Temple and Schur bounds for Mn₄ as a butterfly

All 4 sites are Mn³⁺ (s = 2). H = Σ J Sᵢ·Sⱼ over 5 bonds (model values, cm⁻¹):
J = 22 on 1–4
J = 20 on 1–3, 2–3, 2–4
J = 6 on 1–2
Bound E(S), the lowest energy of total spin S, and find the ground state's spin.

Bounds are rounded outwards (lower ones down, upper ones up), and the squared elements w and the terms of Schur's sum are rounded up. Errors and differences come from the printed numbers.

With S(…) summing spins, H is H₀ = 6 S₁·S₂ + 20 S(1,2)·S(3,4) plus V = 2 S₁·S₄. If S(1,2) and S(3,4) have spins a and b, H₀ has Kambe's levels ε = −7 a(a+1) − 10 b(b+1) + 10 S(S+1) − 36. Also 2 S₁·S₄ ≥ −2×2×(2 + 1) = −12.

By Weyl, a sector's nth level is at least its nth ε − 12; ρ is this bound for n = 2. Its first Kambe state has ⟨H⟩ = η ≥ E, where each bond of V adds J × projection factors × the dot product of the groups it joins. V's squared elements w to other states follow from 6j symbols, and only nonzero ones are listed. Temple gives E ≥ η − Σw/(ρ − η) if η < ρ. The Schur complement gives E ≥ L if L < ρ and Σ w/(ε − 12 − L) ≤ η − L.

S = 0, 5 multiplets: (a, b) = (4, 4) at ε = −376, (3, 3) at −240, (2, 2) at −138, (1, 1) at −70, …
  η = −376 + 2×(1/2)×(1/2)×(−20) = −386, and ρ = −252.
  To (3, 3) at −240: w = 2²×9/7 < 5.143
  Temple: E ≥ −386 − 5.143/134 ≥ −386.0384.
  Schur: L = −386.0384 works, as 5.143/134.0384 ≤ 0.03837 ≤ 0.0384.

S = 1, 12 multiplets: (a, b) = (4, 4) at ε = −356, (3, 4) at −300, (4, 3) at −276, (3, 3) at −220, …
  η = −356 + 2×(1/2)×(1/2)×(−19) = −365.5, and ρ = −312.
  To (3, 4) at −300: w = 2²×5/16 = 1.25
  To (4, 3) at −276: w = 2²×5/16 = 1.25
  To (3, 3) at −220: w = 2²×135/112 < 4.822
  Temple: E ≥ −365.5 − 7.322/53.5 ≥ −365.6369.
  Schur: L = −365.5756 works, as 1.25/53.5756 + 1.25/77.5756 + 4.822/133.5756 ≤ 0.02334 + 0.01612 + 0.0361 = 0.07556 ≤ 0.0756.

Diagonalization certifies −386.036743 ≤ E(0) ≤ −386.036742. Errors from that upper end, relative to η − E ≈ −386 + 386.036742 = 0.036742, with Schur and Ritz keeping the lowest Kambe states exactly:
  Weyl: ≥ −388 (5343%)
  Temple: ≥ −386.0384 (4.5%)
  1 state: ≥ −386.0384 (4.5%), ≤ −386 (100%)
  2 states: ≥ −386.036744 (<0.01%), ≤ −386.036725 (0.046%)
Second-order perturbation theory, −386 − 5.143/136 ≈ −386.0378, is too low by 2.9% of η − E.

For other spins Weyl gives E(2) ≥ −328 from (4, 4), E(3) ≥ −268 from (4, 4), E(4) ≥ −188 from (4, 4), and no less for the rest. So S = 0 is lowest, by between −365.5756 + 386.036742 = 20.461142 and −365.5 + 386.036743 = 20.536743 cm⁻¹.